Is ClBeI linear or bent?

Let ρ be the departure of the Cl–Be–I angle of ClBeI from 180°, in radians, and model the bend as motion in a whole plane with radius ρ. In cm⁻¹,

H = −1.94∇² + V, V = 5159ρ² + 814ρ⁴.

V was fitted to CCSD(T)/def2-TZVPP energies along a relaxed scan to ρ = 0.8 (rms error 0.6 cm⁻¹), and K = 1.94 comes from the mass-weighted length of that path's inner part; the rounded numbers define H. Its levels E(n, ℓ) have n radial nodes and angular momentum ℓ. Bound γ = 1 − 4[E(0,1) − E(0,0)]/[E(1,0) − E(0,0)], which is −1 for a harmonic linear molecule and +1 for a rigidly bent one. All claims are about this model, not about experiment.

Bounds, including derived ones, are rounded outwards (lower ones down, upper ones up). Slacks come from the printed numbers.

V is lowest at 180°, with harmonic quantum 2√(1.94·5159) = 200.1. Put t = ρ². The uncertainty relation in sector ℓ is ⟨−∇²⟩⟨t⟩ ≥ (ℓ + 1)², so a line under V(t) gives a bound. V exceeds its tangent at t = b by 814(t − b)². For ℓ = 0, b = 0.02 gives −0.326 + 2√(1.94·5191.56), so E(0,0) ≥ 200.38. For ℓ = 1, b = 0.04 gives −1.302 + 4√(1.94·5224.12), so E(0,1) ≥ 401.38. For ℓ = 2, b = 0.06 gives −2.930 + 6√(1.94·5256.68), so E(0,2) ≥ 602.97.

From above, the radial function ρ^p exp(−kt) has ⟨tʲ⟩ = (p + 1)…(p + j)/(2k)ʲ and kinetic energy 2Kk(1 + ℓ²/p), or 2Kk at ℓ = 0. For ℓ = 0, p = 0 and k = 25.9 give kinetic energy 100.49200 and ⟨V⟩ = 99.59459 + 0.60673, so E(0,0) ≤ 200.6934. For ℓ = 1, p = 1 and k = 26 give kinetic energy 201.76000 and ⟨V⟩ = 198.42308 + 1.80621, so E(0,1) ≤ 401.9893. For ℓ = 2, p = 2 and k = 26.1 give kinetic energy 303.80400 and ⟨V⟩ = 296.49425 + 3.58480, so E(0,2) ≤ 603.8831.

Barta's bound, the least local energy Hψ/ψ of a nodeless radial function, can follow the shape of V. The function exp(−27.901t)(1 + 1.02t)^2 has local energy

(200.681 + 410.863t + 141.229t² + 743.037t³ + 846.886t⁴)/(1 + 1.02t)²,

which dips to 200.6814 at t = 0 and 200.6817 at t = 0.042. The table gives its minimum, checked by Sturm's theorem, and each bound's slack, which is its distance to the opposite bound in the last row of the final table, relative to the zero-point energy 200.7.

ℓ | Barta's function | bound | slack | slack of the tangent | slack from above
0 | exp(−27.901t)(1 + 1.02t)^2 | 200.681 | 0.0058% | 0.16% | 0.00039%
1 | ρ exp(−29.4281t)(1 + 0.588t)^6 | 401.968 | 0.0099% | 0.30% | 0.00072%
2 | ρ² exp(−30.1134t)(1 + 0.497t)^8.4 | 603.849 | 0.016% | 0.45% | 0.0013%

E(1,0) has a node, so Barta's bound does not reach it. Write V = −7.658926 + 5316.916ρ² + 814(ρ² − 0.097)², and replace the square of R = ρ² − 0.097 by RPR ≤ R², where P projects on N states of the oscillator in front, as Bazley and Fox do. That lowers every level and leaves a finite matrix. With Ritz values from above, in N + 1 states:

N | E(0,0) | E(0,1) | E(0,2) | E(1,0) | γ | time
1 | [200.40, 200.70] | [401.39, 401.99] | [602.99, 603.89] | [602.0, 604.5] | [−1.010, −0.986] | 10 ms
2 | [200.69260, 200.69263] | [401.98783, 401.98787] | [603.88039, 603.88042] | [603.2, 604.5] | [−1.0005, −0.9939] | 10 ms
3 | [200.69262, 200.69263] | [401.98785, 401.98787] | [603.88040, 603.88042] | [604.48035, 604.48039] | [−0.994071, −0.994069] | 10 ms

So in this model ClBeI is close to the linear limit. E(1,0) − E(0,2), which is zero for an oscillator, lies in [0.59993, 0.59999]; first order in 814ρ⁴ gives 2·814·1.94/5159 = 0.612.

Gaps and ratios use the printed bounds unless stated. Intermediate decimals and uncertified values are each rounded from full precision. The verdict uses the row N = 3.